Stretching zero-point energy of 4-bromo-1-butyne

Consider the 9 bonds of 4-bromo-1-butyne (SMILES C#CCCBr), with the dihedral Br–C–C–C near 65°, leaving out all other motion: 1 is C–Br (1.967 Å, a = 1.56 Å⁻¹); 2 is C–C (1.529 Å, a = 1.78 Å⁻¹); 3 is C–C (1.463 Å, a = 1.79 Å⁻¹); 4 is C–C (1.211 Å, a = 1.88 Å⁻¹); 5 is C–H (1.097 Å, a = 1.95 Å⁻¹); 6 is C–H (1.097 Å, a = 1.95 Å⁻¹); 7 is C–H (1.107 Å, a = 1.97 Å⁻¹); 8 is C–H (1.103 Å, a = 1.96 Å⁻¹); 9 is C–H (1.074 Å, a = 1.87 Å⁻¹). With Δrᵢ a bond's extension and aᵢ its Morse parameter, let xᵢ = aᵢΔrᵢ ∈ ℝ, pᵢ = −i∂/∂xᵢ and yᵢ = 1 − exp(−xᵢ). Wilson's kinetic matrix and B3LYP/def2-SVP force constants, rounded and without couplings under 0.4%, give symmetric matrices g and f. In cm⁻¹, H = p·gp + y·fy, with

p·gp = 3.94p₁² + 8.9p₂² + 9p₃² + 9.93p₄² + 68.9(p₅² + p₆²) + 70.4p₇² + 69.7p₈² + 63.4p₉² − 3(p₁p₂ + p₇p₈) − 2.3p₁p₅ − 2.4p₁p₆ − 3.8p₂p₃ − 3.4p₂p₅ − 3.6(p₂p₆ + p₅p₆) − 2.9p₂p₇ − 3.3(p₂p₈ + p₃p₈) − 9.5p₃p₄ − 3.2p₃p₇ − 9.9p₄p₉,
y·fy = 27200y₁² + 34700y₂² + 43100y₃² + 123000y₄² + 35800y₅² + 35900y₆² + 32900y₇² + 34000y₈² + 46300y₉² + 4300(y₁y₂ + y₂y₃) + 610y₁y₅ + 650(y₁y₆ + y₂y₅) − 650y₂y₄ + 850y₂y₆ + 1300y₂y₇ + 1100y₂y₈ + 1700y₃y₄ + 1900(y₃y₇ + y₃y₈) − 1300y₄y₉ + 520y₇y₈.

Bound its lowest eigenvalue E. All claims are about this model, not about experiment.

Bounds, including any figure marked "at least", are rounded outwards (lower ones down, upper ones up); within lower bounds, ε and d·η/2 are rounded up, and the bonds' energies down. The percentages below come from the printed numbers.

Uncoupled, each bond would be a Morse oscillator with energy √(gᵢᵢfᵢᵢ) − gᵢᵢ/4, in all 326.380 + 553.500 + 620.566 + 1102.683 + 1553.323 + 1555.515 + 1504.294 + 1521.990 + 1697.457 = 10435.708. Since |2gᵢⱼpᵢpⱼ| ≤ ε(gᵢᵢpᵢ² + gⱼⱼpⱼ²) for ε = |gᵢⱼ|/√(gᵢᵢgⱼⱼ), and likewise for f, paying for the cross terms leaves the shares (0.603, 0.266, 0.154, 0.299, 0.834, 0.827, 0.856, 0.845, 0.802) of the gᵢᵢ and (0.909, 0.809, 0.881, 0.974, 0.98, 0.976, 0.946, 0.95, 0.991) of the fᵢᵢ. So E ≥ 241.77 + 257.2 + 229.06 + 595.66 + 1405.49 + 1398.72 + 1354.44 + 1364.53 + 1514.71 = 8361.58, and with one quantum in bond 3 the next level is at least 8817.62.

Completing a square with any vector field F(x) gives p·gp ≥ div F − F·g⁻¹F. Take F = N(y − η) for a matrix N with diagonal d, so that div F = Σdᵢ(1 − yᵢ), and put η = f⁻¹d/2. What remains is a quadratic form, and

E ≥ tr N − d·η/2 whenever f − Nᵀg⁻¹N ⪰ 0.

For N = diag(215.9, 316.4, 273.6, 631.1, 1474.7, 1473.8, 1433.4, 1441.9, 1530.3) that matrix has the pivots 14300, 21200, 30600, 57900, 3350, 2520, 2770, 2240, 3.51, and E ≥ 8791.1 − 75.35. The choice N = √(gf) makes the matrix vanish. Its trace is half the sum of the harmonic frequencies 619.5, 930.4, 1162.8, 2243.0, 3031.4, 3088.1, 3102.3, 3184.1, 3478.8, which before their rounding is at least 10420.18. It has d = (318.28, 540.71, 575.60, 1076.21, 1569.89, 1572.00, 1520.85, 1538.30, 1708.34) and η = (0.00488, 0.00595, 0.00530, 0.00445, 0.0218, 0.0218, 0.0227, 0.0222, 0.0185), whose unrounded values give d·η/2 ≤ 90.69.

From above, take the product of exp(−bᵢ(1 − mᵢ)xᵢ + bᵢyᵢ), with b = (83.09, 62.44, 69.2, 111.3, 22.79, 22.83, 21.62, 22.09, 27.02) and means ⟨y⟩ = m = (0.00503, 0.00613, 0.00584, 0.00457, 0.0218, 0.0218, 0.0227, 0.0222, 0.0186). Its energy is 5173.12 (kinetic) + 5173.00 (variances) + 91.47 (m·fm). Ritz's method multiplies it by polynomials in y. Each distance below is to the best opposite bound, 10329.49 or 10329.84, relative to the anharmonic correction 90.69.

method | bound | distance | time
N diagonal | ≥ 8715.75 | 1780% | 40 ms
N on bonds that meet (37 entries) | ≥ 10285.7 | 49% | 70 ms
N full (81 entries) | ≥ 10329.49 | 0.39% | 70 ms
degree 0 (1 function) | ≤ 10437.6 | 119% | 60 ms
degree 2 (55 functions) | ≤ 10337.7 | 9.1% | 70 ms
degree 4 (715 functions) | ≤ 10330.40 | 1.0% | 100 ms
degree 6 (5005 functions) | ≤ 10329.84 | 0.39% | 600 ms

Temple's inequality cannot start, since 8817.62 is 1510 below the trial energy. So 10329.49 ≤ E ≤ 10329.84 for 4-bromo-1-butyne, and the uncoupled value is too high by at least 100.

Forcing some entries of N to zero, and maximizing its trace again, shows what the 5 kinds of pair with the largest |NᵢⱼNⱼᵢ| are worth; the loss is the fall in the lower bound. Couplings are relative to the geometric mean of the diagonal, and the correlation of the y's is the Ritz state's.

pairs | bonds | in g | in f | correlation | loss
(3,4) | C–C, C–C | −0.502 | 0.012 | −0.270 | 430
(4,9) | C–C, C–H | −0.197 | −0.009 | −0.095 | 260
(2,3) | C–C, C–C | −0.212 | 0.056 | −0.147 | 84
(1,2) | C–Br, C–C | −0.253 | 0.070 | −0.163 | 81
(2,5) | C–C, C–H | −0.069 | 0.009 | −0.035 | 42

For other masses, recalculate the full N, and the Ritz value at degree 6 with b and m adapted to the new g. A deuteron on bond 5 makes g₅₅ = 37.12 and 9917.76 ≤ E ≤ 9918.11. A deuteron on bond 6 makes g₆₆ = 37.12 and 9916.97 ≤ E ≤ 9917.33. A deuteron on bond 7 makes g₇₇ = 37.97 and 9931.17 ≤ E ≤ 9931.53. A deuteron on bond 8 makes g₈₈ = 37.6 and 9926.28 ≤ E ≤ 9926.64. A deuteron on bond 9 makes g₉₉ = 34.18 and 9871.58 ≤ E ≤ 9871.97. In this model deuterium therefore prefers bond 9 (C–H), by at least 45 cm⁻¹.

Gaps and ratios use the printed bounds unless stated. Intermediate decimals and uncertified values are each rounded from full precision. The final lower bound is that of the full N, kept to eight decimals.